Cutting the anion of benzo[a]tetracene into fragments: lower bounds in the Hubbard model

The neutral parent is C₂₂H₁₄, with the SMILES c1ccc2cc3cc4c(ccc5ccccc54)cc3cc2c1. Its 22 carbons, numbered in that order, have one π orbital each, and the 26 bonds are 1–2–…–17, 18–19–20–21–22, 1–22, 4–21, 6–19, 8–17, 9–18 and 12–17. The Hamiltonian is H = −t Σ hᵢⱼ + U Σ nᵢ↑nᵢ↓, where hᵢⱼ = Σσ (c†ᵢσ cⱼσ + h.c.) hops along a bond. Here t = 1 and U = 4, so energies are in units of t.

We bound E₀, the lowest energy of this finite lattice model with 23 π electrons, using interacting pieces of at most six atoms.

Bounds are rounded outwards (lower ones down, upper ones up). Gaps and percentages come from the printed numbers.

From above, the best determinant found gives −8.706 and a matrix-product state of bond dimension 300 gives E₀ ≤ −11.816, with a hopping energy of −25.1. For a lower bound, put xᵢ = nᵢ − 1 and qᵢ = xᵢ²/2. Since Σxᵢ = 1, the on-site terms equal 4Σqᵢ + 2, and any multiple μ(Σxᵢ − 1) can be subtracted. If H is cut into pieces, E₀ is at least the sum of their lowest eigenvalues, each taken over all electron numbers N and spins S (Anderson's bound).

Start with the bonds. Each term is shared equally among those of the 26 pieces that contain it. Here μ = 2.4, which leaves a constant of 4.4. Like pieces share a row.

piece | how many | N, S | energy ≥
−h₁₂ + 2(q₁ + q₂) − 1.2(x₁ + x₂) | 7 | 2, 0 | −1.237
−h₃₄ + 2q₃ + (4/3)q₄ − 1.2x₃ − 0.8x₄ | 14 | 2, 0 | −1.350
−h₄,₂₁ + (4/3)(q₄ + q₂₁) − 0.8(x₄ + x₂₁) | 5 | 2, 0 | −1.442

So E₀ ≥ 4.4 − 7×1.237 − 14×1.350 − 5×1.442 = −30.369. The pieces' ground states disagree: ⟨q₃⟩ is 0.138 in {2, 3} but 0.158 in {3, 4} (the trial state has 0.118). Moving a little of a term to the piece where it contributes the higher energy raises the sum.

The next table tunes the shares, then adds a free-electron piece that spans the whole graph (its minimum is −Σ|one-electron levels|), and then lets overlapping pieces trade terms Sᵢ·Sⱼ, xᵢxⱼ and longer hops that cancel in the sum. Each entry has its own tuned μ.

pieces | how many | atoms in each | equal | tuned | free piece | trades | gap/hopping energy | seconds
bonds | 26 | 2 | −30.30 | −30.08 | −22.13 | −22.13 | 41% | 4.3
stars (an atom and its neighbours) | 22 | 3–4 | −17.47 | −15.50 | −15.50 | −15.37 | 14% | 8.5
connected triples | 38 | 3 | −19.73 | −18.36 | −17.73 | −17.37 | 22% | 12
hexagons | 5 | 6 | −15.51 | −15.42 | −15.26 | −15.03 | 13% | 15
connected sets of four | 63 | 4 | −19.32 | −15.06 | −15.06 | −14.53 | 11% | 150
bonds with all their neighbours | 26 | 4–6 | −16.97 | −14.47 | −14.47 | −13.87 | 8.2% | 120

For the bonds with all their neighbours, the three steps remove 49%, 0% and 12% of the equal shares' gap. The connected sets of four end above the hexagons, although the latter have up to six atoms.

Here is a whole certificate on the hexagons, with the shares from the column “free piece” rounded. Here μ = 1.2, which leaves a constant of 3.2. A piece's slack is its mean in the trial state less its bound.

piece | copies | N, S | energy ≥ | slack
−(h₁₂ + h₁,₂₂ + h₂₃) − 0.9(h₃₄ + h₂₁,₂₂) − 0.5h₄,₂₁ + 4(q₁ + q₂ + q₃ + q₂₂) + 2.1(q₄ + q₂₁) − 1.2(x₁ + x₂ + x₃ + x₂₂) − 0.7(x₄ + x₂₁) | 1 | 6, 0 | −3.424 | 0.365
−0.9(h₄₅ + h₅₆ + h₁₉,₂₀ + h₂₀,₂₁) − 0.4(h₄,₂₁ + h₆,₁₉) + 1.9(q₄ + q₂₁) + 4(q₅ + q₂₀) + 2(q₆ + q₁₉) − 0.5(x₄ + x₂₁) − 1.2(x₅ + x₂₀) − 0.6(x₆ + x₁₉) | 1 | 7, 1/2 | −3.074 | 0.752
−0.9(h₆₇ + h₉,₁₈ + h₁₈,₁₉) − 0.5h₆,₁₉ − 0.8h₇₈ − 0.4h₈₉ + 2(q₆ + q₉ + q₁₉) + 4(q₇ + q₁₈) + 2.1q₈ − 0.6(x₆ + x₁₉) − 1.2(x₇ + x₁₈) − 0.5x₈ − 0.4x₉ | 1 | 6, 0 | −2.993 | 0.715
−0.4(h₈₉ + h₁₂,₁₇) − 0.5h₈,₁₇ − 0.9(h₉,₁₀ + h₁₁,₁₂) − h₁₀,₁₁ + 1.9q₈ + 2(q₉ + q₁₂) + 4(q₁₀ + q₁₁) + 1.8q₁₇ − 0.7x₈ − 0.8x₉ − 1.2(x₁₀ + x₁₁) − 0.6(x₁₂ + x₁₇) | 1 | 6, 0 | −2.714 | 0.690
−0.9h₁₂,₁₃ − 0.4h₁₂,₁₇ − (h₁₃,₁₄ + h₁₄,₁₅ + h₁₅,₁₆) − 0.8h₁₆,₁₇ + 2q₁₂ + 4(q₁₃ + q₁₄ + q₁₅ + q₁₆) + 2.2q₁₇ − 0.6(x₁₂ + x₁₇) − 1.2(x₁₃ + x₁₄ + x₁₅ + x₁₆) | 1 | 6, 0 | −3.231 | 0.340
−0.1(h₃₄ + h₄₅ + h₄,₂₁ + h₅₆ + h₆₇ + h₆,₁₉ + h₉,₁₀ + h₉,₁₈ + h₁₁,₁₂ + h₁₂,₁₃ + h₁₈,₁₉ + h₁₉,₂₀ + h₂₀,₂₁ + h₂₁,₂₂) − 0.2(h₇₈ + h₈₉ + h₁₂,₁₇ + h₁₆,₁₇) − 0.5h₈,₁₇ | 1 | free | −3.104 | 0.662

So E₀ ≥ 3.2 − 3.424 − 3.074 − 2.993 − 2.714 − 3.231 − 3.104 = −15.340. The slacks add up to 3.524, which is this certificate's gap, and 21% of that lies in the piece on {4, 5, 6, 19, 20, 21}. The best entry in the table of all the cuts gives −13.87 ≤ E₀ ≤ −11.816.